The muonic molecule ddμ with rounded masses: from a local energy fitted at a few configurations to a proof

Particles 1, 2 and 3 move with masses 18, 18 and 1 and charges 1, 1 and −1, and their centre of mass is at rest. The distances of 1 and 2 from 3 are a and b, and from each other u. Throughout, ∇² stands for Σ∇ᵢ²/mᵢ and ∇f·∇g for Σ∇ᵢf·∇ᵢg/mᵢ, summed over the moving particles. E is the ground-state energy. In units with ħ = 1, in which the Coulomb energy of unit charges at unit distance is 1,
  H = −∇²/2 + V, with V = −1/a − 1/b + 1/u.
A large variational calculation gives E ≈ −0.531702 (computed), and the continuum starts at −9/19. The task is to prove a lower bound without a basis set.

Use Hylleraas's coordinates s = a + b, t = a − b and u. Let p = ab, and let c = (a² + b² − u²)/(2ab) be the cosine of the angle at 3. So V = 1/u − s/p, and the configurations are |t| ≤ u ≤ s. The lowest state is unique and has no nodes, so it is a function of s, t and u that is even in t. With Δ = ∇²,
  |∇s|² = 19/9 + 2c, |∇t|² = 19/9 − 2c, |∇u|² = 1/9, ∇s·∇t = 0, ∇s·∇u = s(1 − c)/(18u), ∇t·∇u = t(1 + c)/(18u), Δs = 19s/(9p), Δt = −19t/(9p), Δu = 2/(9u).

The local energy of φ = exp(−S) is
  W = Hφ/φ = V + ΔS/2 − |∇S|²/2.
For any state ψ of this form, integration by parts gives ⟨ψ|H − W|ψ⟩ = ∫|∇ψ − ψ∇φ/φ|²/2 ≥ 0, so E ≥ inf W (Barta's inequality). Here S must be finite inside the region. It may have cusps, but no kink across a surface, which would add a delta function to W. It is easy to choose the coefficients that maximize the lowest W on a sample of configurations, but that proves nothing, since the optimum tends to push W down wherever it is not sampled. So minimize W numerically to find a counterexample, a simple configuration where W is lower, add it to the sample, and optimize again. The coefficients are rounded one at a time, optimizing the rest again. Rounding can lower W a little. The final bound is a round number just below inf W, and its gap to E comes from the printed numbers. Where W can diverge, the constraint is that its leading coefficient is not negative. Limits are for ε → 0⁺.

Take S = αs + βu + γ(a²/(5 + a) + b²/(5 + b)) + δt²/u + ηu²/(1 + s), for which
  ∂S/∂s = α − ηu²/(1 + s)² + γa/(5 + a) − γa²/(2(5 + a)²) + γb/(5 + b) − γb²/(2(5 + b)²),
  ∂S/∂t = 2δt/u + γa/(5 + a) − γa²/(2(5 + a)²) − γb/(5 + b) + γb²/(2(5 + b)²),
  ∂S/∂u = β − δt²/u² + 2ηu/(1 + s),
  ΔS = −2δt²(1 + c)/(9u³) + 2(β + 19δ)/(9u) + 19αs/(9p) − 38δt²/(9up) − 4δc/u + 2η/(3(1 + s)) − 2ηs(1 − c)/(9(1 + s)²) − 19ηsu²/(9p(1 + s)²) + 38ηu²/(9(1 + s)³) + 4ηu²c/(1 + s)³ + 19γ/(3(5 + a)) − 19γa/(3(5 + a)²) + 19γa²/(9(5 + a)³) + 19γ/(3(5 + b)) − 19γb/(3(5 + b)²) + 19γb²/(9(5 + b)³).
The last three terms of S were picked by scanning about 50 simple ones, with constants sized from the variational wave function. That scan already optimized S over all configurations, and proved E ≥ −0.625 with
  S = 0.862s − 0.1u − 0.4(a²/(5 + a) + b²/(5 + b)) − 0.15t²/u + 0.18u²/(1 + s).
Here the coefficients are found again from a sample, and the known optimum's gap to E sets how finely to round, and when to stop.

Begin with a sample of typical configurations, drawn at random from the variational wave function and moved to the nearest points of a coarse grid:
  s = 3, t = 2, u = 3 (in line on opposite sides of 3): W ≈ −2.067 + 2.533α + 0.03704β + 0.8221γ − 0.8815δ − 1.368η − (0.2357α + 0.2357β + 0.08593γ − 0.1048δ + 0.221η)² − (0.2738γ + 1.912δ)²
  s = 4, t = 1, u = 3 (94° apart as seen from 3): W ≈ −0.7333 + 1.126α + 0.03704β + 0.6805γ + 0.5567δ − 0.2152η − (0.9944α + 0.03973β + 0.4792γ − 0.004414δ − 0.3103η)² − (0.2323β + 0.002739γ − 0.001016δ + 0.2788η)² − (0.07796γ + 0.7058δ)²
  s = 3.4, t = 2, u = 2.4 (58° apart as seen from 3): W ≈ −1.38 + 1.9α + 0.0463β + 0.774γ − 1.48δ − 0.283η − (1.26α + 0.0145β + 0.51γ − 0.0101δ − 0.359η)² − (0.235β + 0.0263γ + 0.0883δ + 0.257η)² − (0.123γ + 1.18δ)²
  s = 3.4, t = 0.4, u = 2.4 (89° apart as seen from 3): W ≈ −0.7763 + 1.259α + 0.0463β + 0.7276γ + 0.8143δ − 0.1729η − (1.036α + 0.03732β + 0.4574γ − 0.001037δ − 0.2675η)² − (0.2327β + 0.0006742γ + 0.0002826δ + 0.2539η)² − (0.03393γ + 0.3395δ)²
  s = 4, t = 0, u = 2 (60° apart as seen from 3): W ≈ −0.5 + 1.0556α + 0.055556β + 0.67088γ + 0.55556δ − 0.011556η − (1.2472α + 0.022272β + 0.61088γ − 0.18174η)² − (0.23465β + 0.18772η)²
  s = 5, t = 2, u = 3 (58° apart as seen from 3): W ≈ −0.61905 + 1.0053α + 0.037037β + 0.6236γ − 0.20674δ − 0.071502η − (1.2567α + 0.017542β + 0.66749γ − 0.0077966δ − 0.29664η)² − (0.23505β + 0.014748γ + 0.055607δ + 0.23505η)² − (0.088359γ + 0.95901δ)²

Round 1. The best coefficients for the sample are about η = −1.7, δ = −0.6, γ = 3.92, β = 1.8 and α = −1.81, and the lowest W in it is then −0.516. That is above the computed E, so W must be lower somewhere else.
A counterexample is s = 3ε, t = ε, u = 2ε (both at 3, 76° apart as seen from 3), where
  εW → 19α/12 + β/18 + 25δ/96 − 1.
With these coefficients that is −3.9, so W → −∞. Add it to the sample.

Round 2. The best coefficients for the sample are about η = 0.072, δ = −0.19, γ = −0.097, β = −0.048 and α = 0.665, and the lowest W in it is then −0.578.
A counterexample is s = ε, t = 0, u = ε (both at 3, in line on opposite sides of 3), where
  εW → 38α/9 + β/9 + 37δ/9 − 3.
With these coefficients that is −0.98, so W → −∞. Add it to the sample.

Round 3. The best coefficients for the sample are about η = 0.25, δ = −0.15, γ = −0.35, β = −0.072 and α = 0.86, and the lowest W in it is then −0.591.
A counterexample is s = 1/ε + ε, t = 1/ε, u = 1/ε (particle 2 at 3, particle 1 far away, in line on the same side of 3), where
  εW → 19α/9 − 38δ/9 − 19η/9 − 2.
With these coefficients that is −0.079, so W → −∞. Add it to the sample.

Round 4. The best coefficients for the sample are about η = 0.23, δ = −0.16, γ = −0.41, β = −0.19 and α = 0.872, and the lowest W in it is then −0.590.
A counterexample is s = 1/ε + 1, t = 1/ε, u = 1/ε + 1 (particle 1 far away, in line on opposite sides of 3), where
  W tends to about −2 + 2.111α + 0.525γ − 4.222δ − 2.111η − (0.2357α + 0.2357β + 0.1383γ − 0.2357δ + 0.2357η)² − (0.5924γ + 2.867δ)².
With these coefficients that is −0.715. Add it to the sample.

Round 5. The best coefficients for the sample are about η = 0.15, δ = −0.164, γ = −0.44, β = 0.038 and α = 0.87, and the lowest W in it is then −0.607.
A counterexample is s = 2, t = 0, u = 1.4 (89° apart as seen from 3), where
  W ≈ −1.286 + 2.111α + 0.07937β + 0.8894γ + 1.479δ − 0.2167η − (1.037α + 0.0375β + 0.3169γ − 0.1909η)² − (0.2327β + 0.2172η)².
With these coefficients that is −0.655. Add it to the sample.

Round 6. The best coefficients for the sample are about η = 0.19, δ = −0.15, γ = −0.36, β = −0.052 and α = 0.858, and the lowest W in it is then −0.608.
No configuration is much lower now. With S = 0.858s − 0.052u − 0.36(a²/(5 + a) + b²/(5 + b)) − 0.15t²/u + 0.19u²/(1 + s), the inequality W ≥ −0.63, with its denominators cleared, was verified rigorously for all configurations by Bernstein subdivision. That proves E ≥ −0.63, which leaves a gap of 0.098 to the computed E. This bound is worse than the −0.625 that the scan had already proved. Without rounding, the lowest W in the sample could reach −0.607 (computed). So no coefficients can give more than about that, and the rest of the gap needs more terms.